Densest packings on the triangular bilayer that avoid given separations

The infinite triangular bilayer consists of the integer points (x, y, z) with z = 0 or 1, with metric R² = x² + xy + y² + z². Each site has an occupation n = 0 or 1. Pairs fall into symmetry classes, and no two particles may form a pair of an excluded class.

class | R² | example | pairs per site
1 | 1 | (0,0,0) to (1,0,0), Δz = 0 | 3
2 | 2 | (0,0,0) to (1,0,1) | 3
3 | 3 | (0,0,0) to (1,1,0) | 3
4 | 4 | (0,0,0) to (2,0,0), Δz = 0 | 3
7 | 8 | (0,0,0) to (2,1,1) | 6

Bound the greatest density θ of this hard-core gas, over all configurations, when the excluded classes are {1, 3}, {1, 2, 3}, {1, 2, 3, 4} or {1, 2, 3, 4, 7}.

An inequality that holds in every state of a small cluster can be averaged over all the cluster's symmetry images. That makes it a linear constraint on θ = ⟨n⟩ in any configuration, periodic or not. Below, a, b, c, … are the values on a cluster's sites, in order, and brackets give the classes of their pairs.

Excluding {1, 3}.
On the pair a (0,0,0), b (1,0,0) [excluded], ⟨(1−a)(1−b)⟩ = 1 − 2θ ≥ 0. Hence θ ≤ 1/2.
On the equilateral triangle a (0,0,0), b (1,0,0), c (0,1,0) [all pairs excluded], only one particle fits, so 1 − 3θ ≥ 0. Hence θ ≤ 1/3.
On the rhombus a (0,0,0), b (1,0,0), c (0,1,0), d (1,1,0) [all pairs excluded], only one particle fits, so 1 − 4θ ≥ 0. Hence θ ≤ 1/4.
With particles only at (0,0,0), (1,1,1), with periods (2,0,0), (0,2,0) (8-site cell), θ = 1/4 is attained.

Excluding {1, 2, 3}. The bound θ ≤ 1/4 still holds.
With particles only at (0,0,0), (0,0,1), with periods (2,0,0), (0,2,0) (8-site cell), θ = 1/4 is attained.

Excluding {1, 2, 3, 4}.
On the centred hexagon a (1,0,0), b (2,0,0), c (0,1,0), d (1,1,0), e (2,1,0), f (0,2,0), g (1,2,0) [all pairs excluded], only one particle fits, so 1 − 7θ ≥ 0. Hence θ ≤ 1/7.
With particles only where 2x − y ≡ 0 mod 7 (14-site cell), θ = 1/7 is attained.

Excluding {1, 2, 3, 4, 7}.
On a (0,0,0), b (1,0,0), c (2,0,0), d (0,1,0), e (1,1,0), f (2,1,0), g (0,2,0), k (1,2,0), l (1,0,1), m (2,0,1), o (0,1,1), p (1,1,1), r (1,2,1), add these lines, whose means follow the arrows:
  k − (a + b + c + d + e + f + g + l + p) → −8θ
  bl + ep − 2kr → 0, in a further class 1′, with R² = 1
  ap + fl + gl − km − 2ko → 0, in a further class 4′, with R² = 4
  am − kl → 0, in a further class 5, with R² = 5
  af − ak → 0, in a further class 6, with R² = 7
Over 36 allowed states the least sum is −1, so 1 − 8θ ≥ 0. Hence θ ≤ 1/8.
With particles only where 2x − y + 4z ≡ 0 mod 8 (16-site cell), θ = 1/8 is attained.

excluded classes | sites in the largest cluster that the bound uses | upper bound | packing's density | gap relative to that density
{1, 3} | 4 | 1/4 | 1/4 | 0
{1, 2, 3} | 4 | 1/4 | 1/4 | 0
{1, 2, 3, 4} | 7 | 1/7 | 1/7 | 0
{1, 2, 3, 4, 7} | 13 | 1/8 | 1/8 | 0